Temple's inequality for a three-term power-law potential in three dimensions

(a) A particle in three dimensions has H = −∇² + V with V = r²/4 + r + 2/r² (ħ²/2m = 1). E₀ is its lowest energy. Enclose E₀ from the mean and variance of H in simple states, with a proved bound on the next level.
(b) As in (a), with V = r²/2 + r + 2/r².

Bounds are rounded outwards (lower ones down, upper ones up), ρ is rounded down, and energy variances are rounded up. Gaps and percentages come from the rounded numbers as printed.

(a) The ground state has no node, so work among radial states. Here ∇²ψ = ψ″ + 2ψ′/r, with weight r².

Let E₁ be the next level in this sector. The isotonic potential V₀ = r²/4 + 3/(4r²) has levels eₙ = (1/2)(4n + 4). Since
  r²(V − V₀ − 2) = r³ − 2r² + 5/4 = (r − 4/3)²(r + 2/3) + 7/108 ≥ 0
min–max gives E₁ ≥ 4 + 2 = 6.

If E₁ ≥ ρ, then (H − E₀)(H − ρ) ≥ 0, so a state of mean energy η < ρ and variance σ² gives Temple's bounds η − σ²/(ρ − η) ≤ E₀ ≤ η. Take ρ = 6.

For ψ = φ = r e^(−5r/4), (H + 25/16)ψ = (r²/4 + r + 5/r)φ. Averaging over the normalized φ², ⟨rⁿ⁺¹⟩/⟨rⁿ⟩ = 2(n + 5)/5, so ⟨1/r²⟩ = 25/48, ⟨1/r⟩ = 5/8, ⟨r⟩ = 2, ⟨r²⟩ = 24/5, ⟨r³⟩ = 336/25 and ⟨r⁴⟩ = 5376/125. Then
  (ψ, (H + 25/16)ψ) = ⟨r²/4 + r + 5/r⟩ = 6/5 + 2 + 25/8 = 253/40
  ‖(H + 25/16)ψ‖² = ⟨r⁴/16 + r³/2 + r² + 5r/2 + 10 + 25/r²⟩ = 336/125 + 168/25 + 24/5 + 5 + 10 + 625/48 = 253373/6000
so η = −25/16 + 253/40 = 381/80 and σ² = 253373/6000 − (253/40)² < 2.23. Thus E₀ ≥ 381/80 − 2.23/(6 − 381/80) = 23447/7920 > 2.96.

For ψ = (1 + 4r)φ with φ = r e^(−2r), (H − 5)ψ = (r³ + 17r²/4 − 35r + 39 − 8/r)φ. Averaging over the normalized φ², ⟨rⁿ⁺¹⟩/⟨rⁿ⟩ = (n + 5)/4, so ⟨1/r²⟩ = 4/3, ⟨1/r⟩ = 1, ⟨r⟩ = 5/4, ⟨r²⟩ = 15/8, ⟨r³⟩ = 105/32, ⟨r⁴⟩ = 105/16, ⟨r⁵⟩ = 945/64 and ⟨r⁶⟩ = 4725/128. Then
  ‖ψ‖² = ⟨16r² + 8r + 1⟩ = 30 + 10 + 1 = 41
  (ψ, (H − 5)ψ) = ⟨4r⁴ + 18r³ − 543r²/4 + 121r + 7 − 8/r⟩ = 105/4 + 945/16 − 8145/32 + 605/4 + 7 − 8 = −607/32
  ‖(H − 5)ψ‖² = ⟨r⁶ + 17r⁵/2 − 831r⁴/16 − 439r³/2 + 3081r²/2 − 2798r + 2081 − 624/r + 64/r²⟩ = 4725/128 + 16065/128 − 87255/256 − 46095/64 + 46215/16 − 6995/2 + 2081 − 624 + 256/3 = 26587/768
so η = 5 + (−607/32)/41 = 5953/1312 and σ² = (26587/768)/41 − (607/1312)² < 0.631. Thus E₀ ≥ 5953/1312 − 0.631/(6 − 5953/1312) > 4.10.

So 4.10 ≤ E₀ ≤ 4.54, a gap of 29% of the zero-point energy (1.54). Numerically (uncertified) E₀ ≈ 4.438. On the same scale the lower bounds 2.96 and 4.10 miss it by 96% and 22%, and the upper bounds 4.77 and 4.54 by 22% and 6.6%. Weinstein's η − σ, which is first order in σ, gives only E₀ ≥ 3.74 for the last state.

(b) The isotonic potential V₀ = 49r²/100 + 119/(100r²) has levels eₙ = (7/10)(4n + 22/5). Since
  r²(V − V₀ − 5/3) = r⁴/100 + r³ − 5r²/3 + 81/100 = r(r − 1)²(r/100 + 51/50) + (289/900)(r − 27/17)² + 19r²/450 ≥ 0
min–max gives E₁ ≥ 147/25 + 5/3 = 566/75.

Take ρ = 15/2.

For ψ = φ = r e^(−3r/2), (H + 9/4)ψ = (r²/2 + r + 6/r)φ. Averaging over the normalized φ², ⟨rⁿ⁺¹⟩/⟨rⁿ⟩ = (n + 5)/3, so ⟨1/r²⟩ = 3/4, ⟨1/r⟩ = 3/4, ⟨r⟩ = 5/3, ⟨r²⟩ = 10/3, ⟨r³⟩ = 70/9 and ⟨r⁴⟩ = 560/27. Then
  (ψ, (H + 9/4)ψ) = ⟨r²/2 + r + 6/r⟩ = 5/3 + 5/3 + 9/2 = 47/6
  ‖(H + 9/4)ψ‖² = ⟨r⁴/4 + r³ + r² + 6r + 12 + 36/r²⟩ = 140/27 + 70/9 + 10/3 + 10 + 12 + 27 = 1763/27
so η = −9/4 + 47/6 = 67/12 and σ² = 1763/27 − (47/6)² = 425/108. Thus E₀ ≥ 67/12 − (425/108)/(15/2 − 67/12) = 2923/828 > 3.53.

For ψ = (1 + 6r)φ with φ = r e^(−2r), (H − 5)ψ = (3r³ + 13r²/2 − 53r + 63 − 16/r)φ. Averaging over the normalized φ², ⟨rⁿ⁺¹⟩/⟨rⁿ⟩ = (n + 5)/4, so ⟨1/r²⟩ = 4/3, ⟨1/r⟩ = 1, ⟨r⟩ = 5/4, ⟨r²⟩ = 15/8, ⟨r³⟩ = 105/32, ⟨r⁴⟩ = 105/16, ⟨r⁵⟩ = 945/64 and ⟨r⁶⟩ = 4725/128. Then
  ‖ψ‖² = ⟨36r² + 12r + 1⟩ = 135/2 + 15 + 1 = 167/2
  (ψ, (H − 5)ψ) = ⟨18r⁴ + 42r³ − 623r²/2 + 325r − 33 − 16/r⟩ = 945/8 + 2205/16 − 9345/16 + 1625/4 − 33 − 16 = 233/8
  ‖(H − 5)ψ‖² = ⟨9r⁶ + 39r⁵ − 1103r⁴/4 − 311r³ + 3532r² − 6886r + 5665 − 2016/r + 256/r²⟩ = 42525/128 + 36855/64 − 115815/64 − 32655/32 + 13245/2 − 17215/2 + 5665 − 2016 + 1024/3 = 32003/384
so η = 5 + (233/8)/(167/2) = 3573/668 and σ² = (32003/384)/(167/2) − (233/668)² < 0.877. Thus E₀ ≥ 3573/668 − 0.877/(15/2 − 3573/668) > 4.94.

So 4.94 ≤ E₀ ≤ 5.35, a gap of 21% of the zero-point energy (1.92). Numerically (uncertified) E₀ ≈ 5.223. On the same scale the lower bounds 3.53 and 4.94 miss it by 88% and 15%, and the upper bounds 5.59 and 5.35 by 19% and 6.6%. Weinstein's η − σ, which is first order in σ, gives only E₀ ≥ 4.41 for the last state.